Confining the equilibrium size of ¹Σg⁺ in two electrons on charges 1/2, 1/3, 1/3 and 1/2 (line)

Two electrons move in the continuum around fixed point charges: X(1), X(2), X(3) and X(4) lie on a line in that order, with spacing R. In atomic units Ĥ = h₁ + h₂ + 1/r₁₂ + C/R, with h = −∇²/2 − (1/2)/r_X(1) − (1/3)/r_X(2) − (1/3)/r_X(3) − (1/2)/r_X(4). Here C/R is the centres' exact repulsion, so C is (1/9)/1 + 2·(1/6)/1 + 2·(1/6)/2 + (1/4)/3 ≈ 0.694. The point group is D∞h, of whose rotations about the z axis only multiples of 45° are used to sort the states. E(R) is the lowest level in ¹Σg⁺ (totally symmetric). Where is its minimum, with the shape held fixed?

Bounds are rounded outwards (lower ones down, upper ones up), C is rounded down in the bound for small R, and each chord's constant term comes from its rounded slope. Gaps and percentages come from the printed numbers, and the gaps are rounded up.

At each size, h is replaced by certified lower bounds on its levels, and 1/r₁₂ by the smaller (Q r₁₂ Q)⁻¹ on a set Q of orbital pairs. That is Bazley's lower bound on E, and it also gives a ρ below the next level. A normalized ψ of K correlated Gaussians gives the upper bound λ, with residual r = (Ĥ − λ)ψ. For a shift c that makes Ĥ + c positive, (Ĥ − E)(Ĥ − ρ)/(Ĥ + c) ≥ 0. This weighted form of Temple's inequality puts E within the gap μ(ρ + c)/(ρ − λ) of λ, for a certified μ ≥ ⟨r|(Ĥ + c)⁻¹|r⟩, rounded up far enough to cover the rounding of λ. An uncertified scan with a small basis locates the well and guides the choice of sizes. At R = 1.62, where ρ = −0.227 and c = 1.382:

K | λ | weighted gap
8 | −0.3977 | 0.00528·1.155/0.1707 ≤ 0.0358
16 | −0.39968 | 0.000892·1.155/0.17268 ≤ 0.00597
32 | −0.39999 | 0.000155·1.155/0.17299 ≤ 0.00104
64 | −0.4000474 | 1.44×10⁻⁵·1.155/0.1730474 ≤ 0.0000962
128 | −0.40005217 | 1.23×10⁻⁶·1.155/0.17305217 ≤ 0.00000821
256 | −0.40005253 | 1.52×10⁻⁷·1.155/0.17305253 ≤ 0.00000102

The well's lowest upper bound is U = −0.40005253, at R = 1.62. Other sizes, each with its own c, can do with fewer Gaussians where they lie well above that:

R | Bazley | ρ | K | λ | weighted gap | best lower bound L | seconds
0.7 | −0.2461 | 0.030 | 8 | −0.2305 | 0.00411·1.888/0.2605 ≤ 0.0298 | −0.2461 | 21
1.27 | −0.3980 | −0.195 | 32 | −0.390693 | 0.000133·1.329/0.195693 ≤ 0.000904 | −0.391597 | 24
1.5 | −0.4048 | −0.221 | 64 | −0.3992370 | 1.39×10⁻⁵·1.207/0.1782370 ≤ 0.0000942 | −0.3993312 | 25
1.578 | −0.4057 | −0.224 | 128 | −0.39996463 | 1.24×10⁻⁶·1.166/0.17596463 ≤ 0.00000822 | −0.39997285 | 36
1.605 | −0.4054 | −0.227 | 256 | −0.400042850 | 1.27×10⁻⁷·1.151/0.173042850 ≤ 0.000000845 | −0.400043695 | 88
1.613 | −0.4055 | −0.227 | 256 | −0.40005087 | 1.60×10⁻⁷·1.153/0.17305087 ≤ 0.00000107 | −0.40005194 | 97
1.62 | −0.4054 | −0.227 | 256 | −0.40005253 | 1.52×10⁻⁷·1.155/0.17305253 ≤ 0.00000102 | −0.40005355 | 91
1.625 | −0.4054 | −0.227 | 256 | −0.40005071 | 1.57×10⁻⁷·1.156/0.17305071 ≤ 0.00000105 | −0.40005176 | 94
1.635 | −0.4052 | −0.228 | 256 | −0.400039734 | 1.38×10⁻⁷·1.158/0.172039734 ≤ 0.000000929 | −0.400040663 | 91
1.665 | −0.4050 | −0.229 | 128 | −0.39995047 | 1.31×10⁻⁶·1.144/0.17095047 ≤ 0.00000877 | −0.39995924 | 36
1.76 | −0.4037 | −0.234 | 64 | −0.3991859 | 1.49×10⁻⁵·1.102/0.1651859 ≤ 0.0000995 | −0.3992854 | 23
2.05 | −0.3970 | −0.240 | 64 | −0.3939542 | 1.62×10⁻⁵·0.862/0.1539542 ≤ 0.0000908 | −0.3940450 | 22
3 | −0.3705 | −0.250 | 8 | −0.3672 | 0.00441·0.699/0.1172 ≤ 0.0264 | −0.3705 | 18
6.5 | −0.3061 | −0.248 | 8 | −0.3049 | 0.00158·0.666/0.0569 ≤ 0.0185 | −0.3061 | 45
14 | −0.2735 | −0.222 | 8 | −0.27201 | 0.000201·0.729/0.05001 ≤ 0.00293 | −0.2735 | 40

Scaling lengths by R turns R²Ĥ into a kinetic energy plus R times a fixed potential, so R²E is concave and lies above its chords. Between sizes a and b, R²(E − U) is therefore at least its own chord less |U|(R − a)(b − R). Give each size with L > U the reach w = R√((L − U)/|U|), rounded down. By Cauchy–Schwarz, E stays above U between two sizes whose reaches add up to more than the step between them:

R | L − U | w | w + next w, against the step
0.7 | 0.15395253 | 0.434 | 0.618 > 0.57
1.27 | 0.00845553 | 0.184 | 0.2476 > 0.23
1.5 | 0.00072133 | 0.0636 | 0.0858 > 0.078
1.578 | 0.00007968 | 0.0222 | 0.02974 > 0.027
1.605 | 0.000008835 | 0.00754 | 0.00949 > 0.008
1.613 | 0.00000059 | 0.00195 | —
1.62 | −0.00000102 | no reach | —
1.625 | 0.00000077 | 0.00225 | 0.01115 > 0.01
1.635 | 0.000011867 | 0.0089 | 0.0343 > 0.03
1.665 | 0.00009329 | 0.0254 | 0.1024 > 0.095
1.76 | 0.00076713 | 0.077 | 0.328 > 0.29
2.05 | 0.00600753 | 0.251 | 1.066 > 0.95
3 | 0.02955253 | 0.815 | 3.955 > 3.5
6.5 | 0.09395253 | 3.14 | 11.01 > 7.5
14 | 0.12655253 | 7.87 | —

For small R, uniting the centres and dropping the electrons' repulsion (1s², charge 5/3) gives E ≥ −25/9 + 0.6944/R, which is at least 0.69 up to R = 0.2. Its reach there is 0.33, and 0.764 > 0.5 joins it to R = 0.7. For large R, the lowest level of h is above −0.1730 at R = 14 and never falls on stretching (Lieb and Simon), so from there on E ≥ −0.3460 > U. Over all R, then, E is lowest between R = 1.613 and 1.625 (±0.37%). The chords there, rounded down to R²E ≥ 1.04633335 − 1.29397154R and 1.05160951 − 1.29722843R, keep E above −0.4000548 and −0.4000539, so that minimum is in [−0.4000548, −0.40005253]. The minimum is between 0.15005253 and 0.1500548 below separated centres with one 1s electron on a charge 1/2 and one 1s electron on another charge 1/2 (−1/8 − 1/8 = −0.25), a depth known to ±0.00076%. Other ways of breaking up, or of changing shape, may lie lower. Bazley's bounds alone first exceed U at R = 1.27 and 2.05, going outwards.